Single positivity conditions for spinless fermions on a graph of six sites and eight bonds

The c are fermion operators, and n = c†c. There are N particles. Enclose the lowest eigenvalue E₀ of
  (a) H = 4n₁n₂ + 2n₂n₃ + 2n₂n₄ + 4n₃n₄ + 2n₃n₅ + 2n₃n₆ + 2n₄n₅ + 2n₄n₆ + (c†₁c₂ − c†₂c₃ − c†₂c₄ − c†₃c₄ − c†₃c₅ − c†₃c₆ − c†₄c₅ − c†₄c₆ + h.c.); N = 2
  (b) H = 2n₁n₂ + 2n₂n₃ + 2n₂n₄ + 2n₃n₄ + 2n₃n₅ + 2n₃n₆ + 2n₄n₅ + 2n₄n₆ − (c†₁c₂ + c†₂c₃ + c†₂c₄ + c†₃c₄ + c†₃c₅ + c†₃c₆ + c†₄c₅ + c†₄c₆ + h.c.); N = 2

Bounds are rounded outwards (lower ones down, upper ones up). Percentages come from the rounded numbers as printed.

(a) H is unchanged by complex conjugation and the site permutations (3 4) and (5 6). Average the ground state over the group that these generate, and write ≃ between operators that then have equal means. Then H ≃ 2c†₁c₂ − 4c†₂c₃ − 2c†₃c₄ − 8c†₃c₅ + 4n₁n₂ + 4n₂n₃ + 4n₃n₄ + 8n₃n₅. The aim is to write this as a constant plus positive multiples of operators P with ⟨P⟩ ≥ 0. Below, |A|² is A†A. The standard conditions D, Q and G are A†A for A made of cc, c†c† and c†c, while T1 and T2 are A†A + AA† for ccc and c†cc.

With inequalities on single sites and bonds, the operators are
  P₁ = 2 − Σn ≃ 2 − n₁ − n₂ − 2n₃ − 2n₅ (mean 0)
  P₂ = n₁n₂ (D)
  P₃ = |2n₁(1 − n₂) + c†₁c₂|² = 4n₁ + n₂ − 5n₁n₂ + (2c†₁c₂ + h.c.) ≃ 4n₁ + n₂ + 4c†₁c₂ − 5n₁n₂
  P₄ = |3n₁(1 − n₂) + c†₁c₂|² = 9n₁ + n₂ − 10n₁n₂ + (3c†₁c₂ + h.c.) ≃ 9n₁ + n₂ + 6c†₁c₂ − 10n₁n₂
  P₅ = n₂n₃ (D)
  P₆ = |n₂(1 − n₃) − c†₂c₃|² = n₂ + n₃ − 2n₂n₃ − (c†₂c₃ + h.c.) ≃ n₂ + n₃ − 2c†₂c₃ − 2n₂n₃
  P₇ = n₃n₄ (D)
  P₈ = (1 − n₃)(1 − n₄) = 1 − n₃ − n₄ + n₃n₄ ≃ 1 − 2n₃ + n₃n₄ (Q)
  P₉ = |n₃(1 − n₄) − c†₃c₄|² = n₃ + n₄ − 2n₃n₄ − (c†₃c₄ + h.c.) ≃ 2n₃ − 2c†₃c₄ − 2n₃n₄
  P₁₀ = n₃n₅ (D)
  P₁₁ = |n₃(1 − n₅) − c†₃c₅|² = n₃ + n₅ − 2n₃n₅ − (c†₃c₅ + h.c.) ≃ n₃ + n₅ − 2c†₃c₅ − 2n₃n₅
  P₁₂ = |n₃(1 − n₅) − 2c†₃c₅|² = n₃ + 4n₅ − 5n₃n₅ − (2c†₃c₅ + h.c.) ≃ n₃ + 4n₅ − 4c†₃c₅ − 5n₃n₅
Then 14H ≃ 34P₁ + 96P₂ + 4P₃ + 2P₄ + 112P₅ + 28P₆ + 65P₇ + 19P₈ + 14P₉ + 230P₁₀ + 44P₁₁ + 6P₁₂ − 87, so E₀ ≥ −87/14 ≥ −6.2143.

Allowing triangles too, the new operators are
  P₁₃ = |n₁(1 − n₂) + c†₁c₂|² = n₁ + n₂ − 2n₁n₂ + (c†₁c₂ + h.c.) ≃ n₁ + n₂ + 2c†₁c₂ − 2n₁n₂
  P₁₄ = |c†₂ + c†₃ + c†₄|² = 3 − n₂ − n₃ − n₄ − (c†₂c₃ + c†₂c₄ + c†₃c₄ + h.c.) ≃ 3 − n₂ − 2n₃ − 4c†₂c₃ − 2c†₃c₄
  P₁₅ = |c†₃ + c†₄ + c†₅|² = 3 − n₃ − n₄ − n₅ − (c†₃c₄ + c†₃c₅ + c†₄c₅ + h.c.) ≃ 3 − 2n₃ − n₅ − 2c†₃c₄ − 4c†₃c₅
Then 15H ≃ 21P₁ + 93P₂ + 3P₃ + 92P₅ + 16P₆ + 64P₇ + 2P₉ + 216P₁₀ + 48P₁₁ + 9P₁₃ + 7P₁₄ + 6P₁₅ − 81, so E₀ ≥ −27/5 = −5.4.

For an upper bound, take the state (unnormalized; a ket lists its sites' occupations, and its own creation operators stand in the order of those sites):
  2|110000⟩ + 7|101000⟩ + 7|100100⟩ + 5|100010⟩ + 5|100001⟩ − 4|011000⟩ − 4|010100⟩ − 4|010010⟩ − 4|010001⟩ on sites 1, 2, 3, 4, 5 and 6, with ⟨c†₁c₂⟩ = −4/9, ⟨c†₂c₃⟩ = ⟨c†₂c₄⟩ = 7/108, ⟨c†₃c₄⟩ = 65/216, ⟨c†₃c₅⟩ = ⟨c†₃c₆⟩ = ⟨c†₄c₅⟩ = ⟨c†₄c₆⟩ = 17/72, ⟨n₁n₂⟩ = 1/54, ⟨n₂n₃⟩ = ⟨n₂n₄⟩ = 2/27, ⟨n₃n₄⟩ = ⟨n₃n₅⟩ = ⟨n₃n₆⟩ = ⟨n₄n₅⟩ = ⟨n₄n₆⟩ = 0
This gives 2·(−4/9) − 4·(7/108) − 2·(65/216) − 8·(17/72) = −131/36 from the hopping and 4·(1/54) + 4·(2/27) = 10/27 from the interaction. So ⟨H⟩ = −353/108 ≤ −3.2685.

Hence −5.4 ≤ E₀ ≤ −3.2685, a gap of 59% of the energy that the trial state gains by hopping (3.639). Numerically (uncertified) E₀ ≈ −3.3559, so the lower bound has 96% of the slack.

(b) Average as before. Then H ≃ −2c†₁c₂ − 4c†₂c₃ − 2c†₃c₄ − 8c†₃c₅ + 2n₁n₂ + 4n₂n₃ + 2n₃n₄ + 8n₃n₅.

With inequalities on single sites and bonds, the operators are
  P₁ = 2 − Σn ≃ 2 − n₁ − n₂ − 2n₃ − 2n₅ (mean 0)
  P₂ = n₁n₂ (D)
  P₃ = |2n₁(1 − n₂) − c†₁c₂|² = 4n₁ + n₂ − 5n₁n₂ − (2c†₁c₂ + h.c.) ≃ 4n₁ + n₂ − 4c†₁c₂ − 5n₁n₂
  P₄ = |3n₁(1 − n₂) − c†₁c₂|² = 9n₁ + n₂ − 10n₁n₂ − (3c†₁c₂ + h.c.) ≃ 9n₁ + n₂ − 6c†₁c₂ − 10n₁n₂
  P₅ = n₂n₃ (D)
  P₆ = |n₂(1 − n₃) − c†₂c₃|² = n₂ + n₃ − 2n₂n₃ − (c†₂c₃ + h.c.) ≃ n₂ + n₃ − 2c†₂c₃ − 2n₂n₃
  P₇ = n₃n₄ (D)
  P₈ = (1 − n₃)(1 − n₄) = 1 − n₃ − n₄ + n₃n₄ ≃ 1 − 2n₃ + n₃n₄ (Q)
  P₉ = |n₃(1 − n₄) − c†₃c₄|² = n₃ + n₄ − 2n₃n₄ − (c†₃c₄ + h.c.) ≃ 2n₃ − 2c†₃c₄ − 2n₃n₄
  P₁₀ = n₃n₅ (D)
  P₁₁ = |n₃(1 − n₅) − c†₃c₅|² = n₃ + n₅ − 2n₃n₅ − (c†₃c₅ + h.c.) ≃ n₃ + n₅ − 2c†₃c₅ − 2n₃n₅
  P₁₂ = |n₃(1 − n₅) − 2c†₃c₅|² = n₃ + 4n₅ − 5n₃n₅ − (2c†₃c₅ + h.c.) ≃ n₃ + 4n₅ − 4c†₃c₅ − 5n₃n₅
Then 14H ≃ 34P₁ + 68P₂ + 4P₃ + 2P₄ + 112P₅ + 28P₆ + 37P₇ + 19P₈ + 14P₉ + 230P₁₀ + 44P₁₁ + 6P₁₂ − 87, so E₀ ≥ −87/14 ≥ −6.2143.

Allowing triangles too, the new operators are
  P₁₃ = |n₁(1 − n₂) − c†₁c₂|² = n₁ + n₂ − 2n₁n₂ − (c†₁c₂ + h.c.) ≃ n₁ + n₂ − 2c†₁c₂ − 2n₁n₂
  P₁₄ = |c†₂ + c†₃ + c†₄|² = 3 − n₂ − n₃ − n₄ − (c†₂c₃ + c†₂c₄ + c†₃c₄ + h.c.) ≃ 3 − n₂ − 2n₃ − 4c†₂c₃ − 2c†₃c₄
  P₁₅ = |c†₃ + c†₄ + c†₅|² = 3 − n₃ − n₄ − n₅ − (c†₃c₄ + c†₃c₅ + c†₄c₅ + h.c.) ≃ 3 − 2n₃ − n₅ − 2c†₃c₄ − 4c†₃c₅
Then 15H ≃ 21P₁ + 63P₂ + 3P₃ + 92P₅ + 16P₆ + 34P₇ + 2P₉ + 216P₁₀ + 48P₁₁ + 9P₁₃ + 7P₁₄ + 6P₁₅ − 81, so E₀ ≥ −27/5 = −5.4.

For an upper bound, take the state:
  |110000⟩ + 4|101000⟩ + 4|100100⟩ + 3|100010⟩ + 3|100001⟩ + 2|011000⟩ + 2|010100⟩ + 2|010010⟩ + 2|010001⟩ on sites 1, 2, 3, 4, 5 and 6, with ⟨c†₁c₂⟩ = 28/67, ⟨c†₂c₃⟩ = ⟨c†₂c₄⟩ = ⟨n₂n₃⟩ = ⟨n₂n₄⟩ = 4/67, ⟨c†₃c₄⟩ = 20/67, ⟨c†₃c₅⟩ = ⟨c†₃c₆⟩ = ⟨c†₄c₅⟩ = ⟨c†₄c₆⟩ = 16/67, ⟨n₁n₂⟩ = 1/67, ⟨n₃n₄⟩ = ⟨n₃n₅⟩ = ⟨n₃n₆⟩ = ⟨n₄n₅⟩ = ⟨n₄n₆⟩ = 0
This gives −2·(28/67) − 4·(4/67) − 2·(20/67) − 8·(16/67) = −240/67 from the hopping and 2·(1/67) + 4·(4/67) = 18/67 from the interaction. So ⟨H⟩ = −222/67 ≤ −3.3134.

Hence −5.4 ≤ E₀ ≤ −3.3134, a gap of 58% of the energy that the trial state gains by hopping (3.582). Numerically E₀ ≈ −3.3992, so the lower bound has 96% of the slack.